Concavity in a coupling for Rydberg atoms with blockade on a strip of four triangles

The bonds ⟨ij⟩ are 1–2, 1–3, 2–3, 2–4, 3–4, 3–5, 4–5, 4–6, 5–6. Each atom is 0 or 1 (excited, at energy δ), and bonded atoms are never both excited. Each allowed flip has amplitude −g. Bound the lowest eigenvalue E(δ) over the whole range given, and at its midpoint the ground-state mean O of dH/dδ, which is the number of excited sites.
  (a) g = 1 on sites 3, 4 and 2 elsewhere; −1 ≤ δ ≤ 5
  (b) g = 1; −2 ≤ δ ≤ 2
  (c) g = 1; −5 ≤ δ ≤ −3

Bounds are rounded outwards (lower ones down, upper ones up). Percentages come from the rounded numbers as printed.

(a) No off-diagonal element is positive, so by Perron–Frobenius some ground state is nonnegative and has every symmetry. Up to the site permutation (1 6)(2 5)(3 4), the amplitudes (with their weights) are ψ₁ on 000000 (1), ψ₂ on 100000 (2), ψ₃ on 010000 (2), ψ₄ on 001000 (2), ψ₅ on 100100 (2), ψ₆ on 100010 (2), ψ₇ on 100001 (1), ψ₈ on 010010 (1). The weight w counts the configurations that share an amplitude. H is symmetric for the squared norm Σ wψ², and ⟨H⟩ = Σ wψ(Hψ)/Σ wψ². On the amplitudes, H acts as
  (Hψ)₁ = −4ψ₂ − 4ψ₃ − 2ψ₄
  (Hψ)₂ = −2ψ₁ + δψ₂ − ψ₅ − 2ψ₆ − 2ψ₇
  (Hψ)₃ = −2ψ₁ + δψ₃ − 2ψ₆ − 2ψ₈
  (Hψ)₄ = −ψ₁ + δψ₄ − 2ψ₅
  (Hψ)₅ = −ψ₂ − 2ψ₄ + 2δψ₅
  (Hψ)₆ = −2ψ₂ − 2ψ₃ + 2δψ₆
  (Hψ)₇ = −4ψ₂ + 2δψ₇
  (Hψ)₈ = −4ψ₃ + 2δψ₈

For any positive ψ, the lowest level is a weighted average of the entry-by-entry ratios Hψ/ψ, as the overlap of ψ with that nonnegative ground state shows. So the least ratio is a lower bound (Barta). Barta's bound at the two ends:
  at δ = −1, ψ = (59, 49, 45, 16, 17, 38, 40, 37) gives Hψ = (−408, −340, −313, −109, −115, −264, −276, −254) and E ≥ −313/45 ≥ −6.96
  at δ = 5, ψ = (51, 16, 16, 8, 3, 5, 5, 5) gives Hψ = (−144, −45, −42, −17, −2, −14, −14, −14) and E ≥ −48/17 ≥ −2.83
A minimum of linear functions is concave, so in between E lies above the chord through these bounds: E ≥ −6.272 + 0.688δ, with its left end kept and its slope rounded down.

The trial state (12, 6, 6, 2, 1, 3, 3, 3) gives
  E ≤ [−624 − 444 − 432 − 56 − 20 − 144 − 72 − 72 + (72 + 72 + 8 + 4 + 36 + 18 + 18)δ]/(144 + 72 + 72 + 8 + 2 + 18 + 9 + 9) = (−1864 + 228δ)/334,
so −4.896 ≤ E(2) ≤ −4.21. The midpoint's ground state is a trial state at both ends, so E(midpoint ± s) ≤ E(midpoint) ± sO. Thus (−2.83 + 4.21)/3 ≤ O ≤ (−4.21 + 6.96)/3, or 0.460 ≤ O ≤ 0.917. Numerically (uncertified) E(2) ≈ −4.227 and O ≈ 0.660, so the range is 69% of |O|.

(b) Now
  (Hψ)₁ = −2ψ₂ − 2ψ₃ − 2ψ₄
  (Hψ)₂ = −ψ₁ + δψ₂ − ψ₅ − ψ₆ − ψ₇
  (Hψ)₃ = −ψ₁ + δψ₃ − ψ₆ − ψ₈
  (Hψ)₄ = −ψ₁ + δψ₄ − ψ₅
  (Hψ)₅ = −ψ₂ − ψ₄ + 2δψ₅
  (Hψ)₆ = −ψ₂ − ψ₃ + 2δψ₆
  (Hψ)₇ = −2ψ₂ + 2δψ₇
  (Hψ)₈ = −2ψ₃ + 2δψ₈

Barta's bound at the two ends:
  at δ = −2, ψ = (35, 47, 32, 20, 39, 46, 55, 38) gives Hψ = (−198, −269, −183, −114, −223, −263, −314, −216) and E ≥ −269/47 ≥ −5.73
  at δ = 2, ψ = (59, 21, 19, 17, 7, 7, 8, 7) gives Hψ = (−114, −39, −35, −32, −10, −12, −10, −10) and E ≥ −114/59 ≥ −1.94
The chord gives E ≥ −3.835 + 0.9475δ.

The trial state (15, 10, 8, 6, 5, 6, 6, 5) gives
  E ≤ [−720 − 640 − 416 − 240 − 160 − 216 − 120 − 80 + (200 + 128 + 72 + 100 + 144 + 72 + 50)δ]/(225 + 200 + 128 + 72 + 50 + 72 + 36 + 25) = (−2592 + 766δ)/808,
so −3.835 ≤ E(0) ≤ −3.2. The ends then give (−1.94 + 3.2)/2 ≤ O ≤ (−3.2 + 5.73)/2, or 0.630 ≤ O ≤ 1.265. Numerically E(0) ≈ −3.210 and O ≈ 0.937, so the range is 68% of |O|.

(c) Now
  (Hψ)₁ = −2ψ₂ − 2ψ₃ − 2ψ₄
  (Hψ)₂ = −ψ₁ + δψ₂ − ψ₅ − ψ₆ − ψ₇
  (Hψ)₃ = −ψ₁ + δψ₃ − ψ₆ − ψ₈
  (Hψ)₄ = −ψ₁ + δψ₄ − ψ₅
  (Hψ)₅ = −ψ₂ − ψ₄ + 2δψ₅
  (Hψ)₆ = −ψ₂ − ψ₃ + 2δψ₆
  (Hψ)₇ = −2ψ₂ + 2δψ₇
  (Hψ)₈ = −2ψ₃ + 2δψ₈

Barta's bound at the two ends:
  at δ = −5, ψ = (9, 25, 15, 8, 37, 45, 56, 34) gives Hψ = (−96, −272, −163, −86, −403, −490, −610, −370) and E ≥ −305/28 ≥ −10.90
  at δ = −3, ψ = (18, 33, 21, 12, 34, 41, 50, 32) gives Hψ = (−132, −242, −154, −88, −249, −300, −366, −234) and E ≥ −22/3 ≥ −7.34
The chord gives E ≥ −2 + 1.78δ.

The trial state (3, 7, 4, 2, 9, 10, 13, 8) gives
  E ≤ [−78 − 490 − 168 − 48 − 162 − 220 − 182 − 64 + (98 + 32 + 8 + 324 + 400 + 338 + 128)δ]/(9 + 98 + 32 + 8 + 162 + 200 + 169 + 64) = (−1412 + 1328δ)/742,
so −9.120 ≤ E(−4) ≤ −9.06. The ends then give (−7.34 + 9.06) ≤ O ≤ (−9.06 + 10.9), or 1.720 ≤ O ≤ 1.840. Numerically E(−4) ≈ −9.065 and O ≈ 1.788, so the range is 6.7% of |O|.